Glauber dynamics of the three-state Potts model on the two-leg ladder

Every site of the two-leg ladder (each site has 2 leg bonds and 1 rung bond) has a colour a, b or c. A configuration's weight has a factor 5/3 per bond with equal colours and 2 per a. At rate 1 each site is redrawn given the rest. Bound the generator's least nonzero decay rate Δ, for all large periodic systems whose length is a multiple of 6 cells.

All bounds and ranges are rounded outwards (lower limits down, upper ones up). The percentage width comes from the printed bounds.

Dobrushin's bound. A one-site difference between two coupled copies heals at rate 1. It spreads to a neighbour no faster than its influence, the total variation by which it changes that neighbour's law. So Δ ≥ 1 − Σ influence. Throughout, outside neighbours are treated as independent, even if shared or adjacent, which only adds cases. A site's law, as one neighbour (the partner) changes, with one row for each value of its odds, up to symmetry:
other neighbours | odds a:b:c without the partner | odds if the partner is a, b, c | influence
leg bond:
leg a, rung a | 50:9:9 | 250:27:27, 50:15:9, 50:9:15 | 825/5624
leg a, rung b | 10:5:3 | 50:15:9, 30:25:9, 2:1:1 | 245/1184
leg b, rung c | 6:5:5 | 2:1:1, 18:25:15, 18:15:25 | 11/58
leg b, rung b | 18:25:9 | 30:25:9, 54:125:27, 18:25:15 | 1425/6592
rung bond:
leg aa | 50:9:9 | 250:27:27, 50:15:9, 50:9:15 | 825/5624
leg ab | 10:5:3 | 50:15:9, 30:25:9, 2:1:1 | 245/1184
leg bc | 6:5:5 | 2:1:1, 18:25:15, 18:15:25 | 11/58
leg bb | 18:25:9 | 30:25:9, 54:125:27, 18:25:15 | 1425/6592
With the largest influences rounded up, 1 − (2·0.2162 + 1·0.2162) gives Δ ≥ 0.3514.

Pairs. Minus the generator is a sum H of projectors hₓ = 1 − (conditional average over site x), which commute unless adjacent, so H² ≥ H + Σ{h,h′} over bonds. Also {h,h′} ≥ −c(h + h′), with c the two sites' maximal correlation given the rest. The largest distinct values:
bond | their odds without each other | joint weights | c²
leg | 10:5:3, 10:5:3 | [[100,30,18], [30,25,9], [18,9,9]] | 0.04016
leg | 10:5:3, 18:25:9 | [[900,750,270], [270,625,135], [162,225,135]] | 0.04165
leg | 18:25:9, 18:25:9 | [[1620,1350,486], [1350,3125,675], [486,675,405]] | 0.04497
leg | 18:25:9, 6:5:5 | [[540,270,270], [450,625,375], [162,135,225]] | 0.03912
rung | 10:5:3, 10:5:3 | [[100,30,18], [30,25,9], [18,9,9]] | 0.04016
rung | 10:5:3, 18:25:9 | [[900,750,270], [270,625,135], [162,225,135]] | 0.04165
rung | 18:25:9, 18:25:9 | [[1620,1350,486], [1350,3125,675], [486,675,405]] | 0.04497
rung | 18:25:9, 6:5:5 | [[540,270,270], [450,625,375], [162,135,225]] | 0.03912
So c ≤ 0.2121 on leg bonds and 0.2121 on rung bonds. Then 1 − (2·0.2121 + 1·0.2121) gives Δ ≥ 0.3637.

The coefficient of h may depend on the other sites, which h leaves alone. An exact check shows {h,h′} + ah + a′h′ ≥ 0 with these a, listed by the site's odds without its partner, for partner a, b, c:
leg bond: 50:9:9 → 0.19, 0.1, 0.1; 10:5:3 → 0.24, 0.17, 0.16; 18:25:9 → 0.24, 0.19, 0.26; 18:9:25 → 0.24, 0.26, 0.19; 10:3:5 → 0.24, 0.16, 0.17; 6:5:5 → 0.25, 0.16, 0.16
rung bond: 50:9:9 → 0.19, 0.1, 0.1; 10:5:3 → 0.24, 0.17, 0.16; 18:25:9 → 0.24, 0.19, 0.26; 18:9:25 → 0.24, 0.26, 0.19; 10:3:5 → 0.24, 0.16, 0.17; 6:5:5 → 0.25, 0.16, 0.16
Over its bonds, a site's a add up, for example, to 2·0.19 + 0.19 = 0.57 amid leg aa, rung a; 0.1 + 0.24 + 0.24 = 0.58 amid leg ab, rung a; 0.1 + 0.24 + 0.24 = 0.58 amid leg ac, rung a; 2·0.24 + 0.1 = 0.58 amid leg aa, rung b; 0.17 + 0.24 + 0.17 = 0.58 amid leg ab, rung b; 2·0.24 + 0.1 = 0.58 amid leg aa, rung c; 0.24 + 0.17 + 0.17 = 0.58 amid leg ac, rung c. The largest possible sum is 0.58, so Δ ≥ 0.42.

Clusters. A semidefinite program shares the products in H² among the bonds and the connected sets of k sites, so that each set's Σb{h,h′} + Σah is ≥ 0 for every boundary. Then Δ ≥ 1 − Σa, summed over the sets that contain a site.
k | shapes | boundary cases | Δ ≥ (each a constant) | Δ ≥ (each a depends on the neighbours) | unknowns in the latter | seconds
2 | 2 | 42 | 0.3638 | 0.439 | 36 | 0.05
3 | 2 | 213 | 0.379 | 0.458 | 140 | 2
Without the positive products of non-neighbours, k = 3 gives 0.450.

Upper bound. Δ ≤ ⟨H²⟩/⟨H⟩ for any test function. Take Σεₓuₓ, with u = 1, 0, 0 on a, b, c and ε of one sign. With dₓ = hₓuₓ, the ratio is 1 + 2Σ_bonds Re(ε*ε′)⟨dd′⟩/Σ_sites |ε|²⟨d²⟩. Each average lies between its extremes over all boundary conditions of a surrounding patch:
patch | ⟨d²⟩ | ⟨dd′⟩ leg | ⟨dd′⟩ rung | Δ ≤
6 sites (0.02 s) | 0.195 to 0.216 | −0.04 to −0.0321 | −0.0388 to −0.0328 | 0.551
10 sites (0.05 s) | 0.201 to 0.206 | −0.0363 to −0.0342 | −0.036 to −0.0345 | 0.501
12 sites (0.2 s) | 0.202 to 0.205 | −0.0355 to −0.0346 | −0.0357 to −0.0347 | 0.494
Per cell, the last is 1 + (−4·0.0346 − 2·0.0347)/(2·0.205). So 0.458 ≤ Δ ≤ 0.494, a width of 7.3% of the upper bound.